Testing whether energies add for a quartic single well

A particle on the line has H = −d²/dx² + V with V = x⁴ + 2x³ − 4x (ħ²/2m = 1). E₀ is its lowest energy. Let e₁ and e₂ be the corresponding energies with V replaced by V₁ = x⁴/2 + 2x³ and by V₂ = x⁴/2 − 4x. Prove or refute the claim E₀ ≥ e₁ + e₂.

Bounds are rounded outwards (lower ones down, upper ones up). Percentages and bounds on e₁ + e₂ come from the rounded numbers as printed.

Adding the two Hamiltonians counts the kinetic energy twice, so the claim is not automatic. For real W(x), integrating ‖ψ′ + Wψ‖² by parts gives H = A†A + U, with A = d/dx + W and U = V + W′ − W². As A†A ≥ 0, H ≥ inf U, and a number lies under U if the difference can be written with no negative term.

For V₁. Take ψ = φ = e^(−3(x + 17/6)²/2), so that ψ′/φ = −3x − 17/2. Averaging over the normalized φ², x is Gaussian with mean −17/6 and variance 1/6, so ⟨x⟩ = −17/6, ⟨x²⟩ = 295/36, ⟨x³⟩ = −5219/216 and ⟨x⁴⟩ = 94033/1296. Then
  kinetic = ⟨9x² + 51x + 289/4⟩ = 295/4 − 289/2 + 289/4 = 3/2
  potential = ⟨x⁴/2 + 2x³⟩ = 94033/2592 − 5219/108 = −31223/2592
and e₁ ≤ 3/2 − 31223/2592 = −27335/2592 < −10.54.

For V₂. Take ψ = φ = e^(−(x − 1)²), so that ψ′/φ = 2 − 2x. Averaging over the normalized φ², x is Gaussian with mean 1 and variance 1/4, so ⟨x⟩ = 1, ⟨x²⟩ = 5/4 and ⟨x⁴⟩ = 43/16. Then
  kinetic = ⟨4x² − 8x + 4⟩ = 5 − 8 + 4 = 1
  potential = ⟨x⁴/2 − 4x⟩ = 43/32 − 4 = −85/32
and e₂ ≤ 1 − 85/32 = −53/32 < −1.65.

For V. With W = ax², U = (1 − a²)x⁴ + 2x³ + (2a − 4)x, and inf U is largest near a = 0.629. For W = x²/2,
  W′ = x and W² = x⁴/4
  U = 3x⁴/4 + 2x³ − 3x
  U + 11/8 = 3x⁴/4 + 2x³ − 3x + 11/8 = (3/4)(x − 2/3)²(x + 2)² + (2/3)(x − 1/4)² ≥ 0
so E₀ ≥ −11/8 > −1.38.

So e₁ + e₂ ≤ −12.19 < −1.38 ≤ E₀, and the claim is true here. Numerically (uncertified) e₁ ≈ −10.600, e₂ ≈ −1.706 and E₀ ≈ 0.494, so the sum is off by 540% of the zero-point energy (2.37).